Building the Kantorovich potential of seven electrons on 13 sites of a square lattice

A finite lattice model has seven electrons, at most one per site. The sites are A (1,0), B (0,1), C (1,1), D (2,1), E (3,1), F (0,2), G (1,2), H (2,2), J (3,2), K (0,3), L (1,3), M (2,3), P (3,3):

    A
  B C D E
  F G H J
  K L M P

The Coulomb pair energy 36/r is rounded to w = 36, 25, 18, 16, 13, 12, 11, 10 at squared distances r² = 1, 2, 4, 5, 8, 9, 10, 13. The mean occupations are ρ = A 0.75, B 0.4, C 0.4, D 0.6, E 0.75, F 0.4, G 0.75, H 0.45, J 0.25, K 0.8, L 0.3, M 0.3, P 0.85. A plan is a mixture of configurations (lists of occupied sites) with these means, and V is the least mean repulsion of any plan. No quantum state with these occupations has less.

The pair energies are
   B  C  D  E  F  G  H  J  K  L  M  P
A 25 36 25 16 16 18 16 13 11 12 11 10
B    36 18 12 36 25 16 11 18 16 13 10
C       36 18 25 36 25 16 16 18 16 13
D          36 16 25 36 25 13 16 18 16
E             11 16 25 36 10 13 16 18
F                36 18 12 36 25 16 11
G                   36 18 25 36 25 16
H                      36 16 25 36 25
J                         11 16 25 36
K                            36 18 12
L                               36 18
M                                  36

Given any potential u on the sites, call a configuration's repulsion minus its sum of u its net energy. If c is the lowest of the 1716 net energies, averaging gives V ≥ c + Σ u_i ρ_i. Start from u = 0. The lowest configurations are ABEHKLP, ABEJKLP, so V ≥ c = 360.

If every lowest configuration has at most k electrons in a set S, but ρ(S) > k, raising u on S by δ gains δ(ρ(S) − k), until a fuller configuration ties. Each step scans many sets for an S with a large gain. It lists the configurations that are lowest, then one that ties with them soonest and its present net energy.
1. S = CDGHLM has ρ = 2.8 but gets at most 2 from ABEHKLP, ABEJKLP. ABDJKLM has 3 there, at 387, so δ = 27. Now u = (0, 0, 27, 27, 0, 0, 27, 27, 0, 0, 27, 27, 0), c = 306, V ≥ 381.6.
2. S = FGHJKP has ρ = 3.5 but gets at most 3 from ABDJKLM, ABEHKLP. ABEGHKP has 4 there, at 376 − 27 − 27 = 322, so δ = 16. Now u = (0, 0, 27, 27, 0, 16, 43, 43, 16, 16, 27, 27, 16), c = 258, V ≥ 389.6.
3. S = CDEFGJ has ρ = 3.15 but gets at most 2 from ABEGHKP, ABEHKLP. ABDGJKM has 3 there, at 391 − 27 − 43 − 16 − 16 − 27 = 262, so δ = 4. Now u = (0, 0, 31, 31, 4, 20, 47, 43, 20, 16, 27, 27, 16), c = 250, V ≥ 394.2.
4. S = BCDEFGKL has ρ = 4.4 but gets at most 4 from ABDGJKM, ABEGHKP, ADEGKMP, ADGJKMP. BDEGKMP has 5 there, at 396 − 31 − 4 − 47 − 16 − 27 − 16 = 255, so δ = 5. Now u = (0, 5, 36, 36, 9, 25, 52, 43, 20, 21, 32, 27, 16), c = 230, V ≥ 396.2.
5. S = CDGH has ρ = 2.2 but gets 2 from ABDGJKM, ABEGHKP, ADEGKMP, BDEGKMP. ACEGHKP has 3 there, at 414 − 36 − 9 − 52 − 43 − 21 − 16 = 237, so δ = 7. Now u = (0, 5, 43, 43, 9, 25, 59, 50, 20, 21, 32, 27, 16), c = 216, V ≥ 397.6.
6. S = ABCDEF has ρ = 3.3 but gets 3 from ABDGJKM, ABEGHKP, ACEGHKP, ADEGKMP, BDEGKMP. ACEFHLP has 4 there, at 394 − 43 − 9 − 25 − 50 − 32 − 16 = 219, so δ = 3. Now u = (3, 8, 46, 46, 12, 28, 59, 50, 20, 21, 32, 27, 16), c = 207, V ≥ 398.5.
7. S = DHKL has ρ = 2.15 but gets 2 from ABDGJKM, ABEGHKP, ACEFHLP, ACEGHKP, ADEGKMP, BDEGKMP. ABDGHKP has 3 there, at 412 − 3 − 8 − 46 − 59 − 50 − 21 − 16 = 209, so δ = 2. Now u = (3, 8, 46, 48, 12, 28, 59, 52, 20, 23, 34, 27, 16), c = 203, V ≥ 398.8.
8. S = DEFGHJ has ρ = 3.2 but gets at most 3 from ABDGHKP, ABDGJKM, ABEGHKP, ACEFHLP, ACEGHKP, ACEHKLP, ADEGKLP, ADEGKMP, BDEGKMP, CEFHKLP. ADEFGKP has 4 there, at 393 − 3 − 48 − 12 − 28 − 59 − 23 − 16 = 204, so δ = 1. Now u = (3, 8, 46, 49, 13, 29, 60, 53, 21, 23, 34, 27, 16), c = 200, V ≥ 399.
9. S = DEHJ has ρ = 2.05 but gets 2 from ABDGHKP, ABDGJKM, ABEGHKP, ACEFHLP, ACEGHKP, ADEFGKP, ADEGKLP, ADEGKMP, ADFGHKP, ADFGJKP, BDEGKMP, CEFHKLP. BDEGHKP has 3 there, at 424 − 8 − 49 − 13 − 60 − 53 − 23 − 16 = 202, so δ = 2. Now u = (3, 8, 46, 51, 15, 29, 60, 55, 23, 23, 34, 27, 16), c = 196, V ≥ 399.1.

No set is short now, yet the lowest configurations still can't be mixed into ρ. Maximizing over all potentials at once, a linear program, gives u = (3, 9, 48, 52, 15, 29, 60, 54, 23, 23, 34, 26, 16), c = 195 and V ≥ 399.15. Its lowest configurations do yield a plan, which attains that bound:
probability | configuration | repulsion | sum of u
0.2 | ACEFHLP | 394 | 199
0.15 | ABDGJKM | 391 | 196
0.15 | ACEGHKP | 414 | 219
0.15 | BDEGKMP | 396 | 201
0.1 | ADEFGKP | 393 | 198
0.05 | ABDGJKP | 381 | 186
0.05 | ADEGKLP | 398 | 203
0.05 | ADFGJKP | 401 | 206
0.05 | BDEGHKP | 424 | 229
0.05 | CEFHKLP | 414 | 219
Hence V = 0.2·394 + 0.15·391 + 0.15·414 + 0.15·396 + 0.1·393 + 0.05·381 + 0.05·398 + 0.05·401 + 0.05·424 + 0.05·414 = 399.15, which is 57.73 below the mean field, Σ_{i<j} w_ij ρ_i ρ_j ≈ 456.88. Relative to that 57.73, the gap was 68% initially, 17% after step 2, 2.7% after step 5, 0.61% after step 7 and 0.087% after step 9.

An error in the potential leaves the bound valid, at this price:
change | a lowest configuration | change in c | change in Σ u_i ρ_i | loss
u_P + 5 | ABDGHKP | −5 | 4.25 | 0.75
u_P − 5 | ABDGJKM | 0 | −4.25 | 4.25
u_E + 5 | ACEFHLP | −5 | 3.75 | 1.25
u_E − 5 | ABDGHKP | 0 | −3.75 | 3.75
u_H + 5 | ABDGHKP | −5 | 2.25 | 2.75
u_H − 5 | ABDGJKM | 0 | −2.25 | 2.25
u_F + 5 | ACEFHLP | −5 | 2 | 3
u_F − 5 | ABDGHKP | 0 | −2 | 2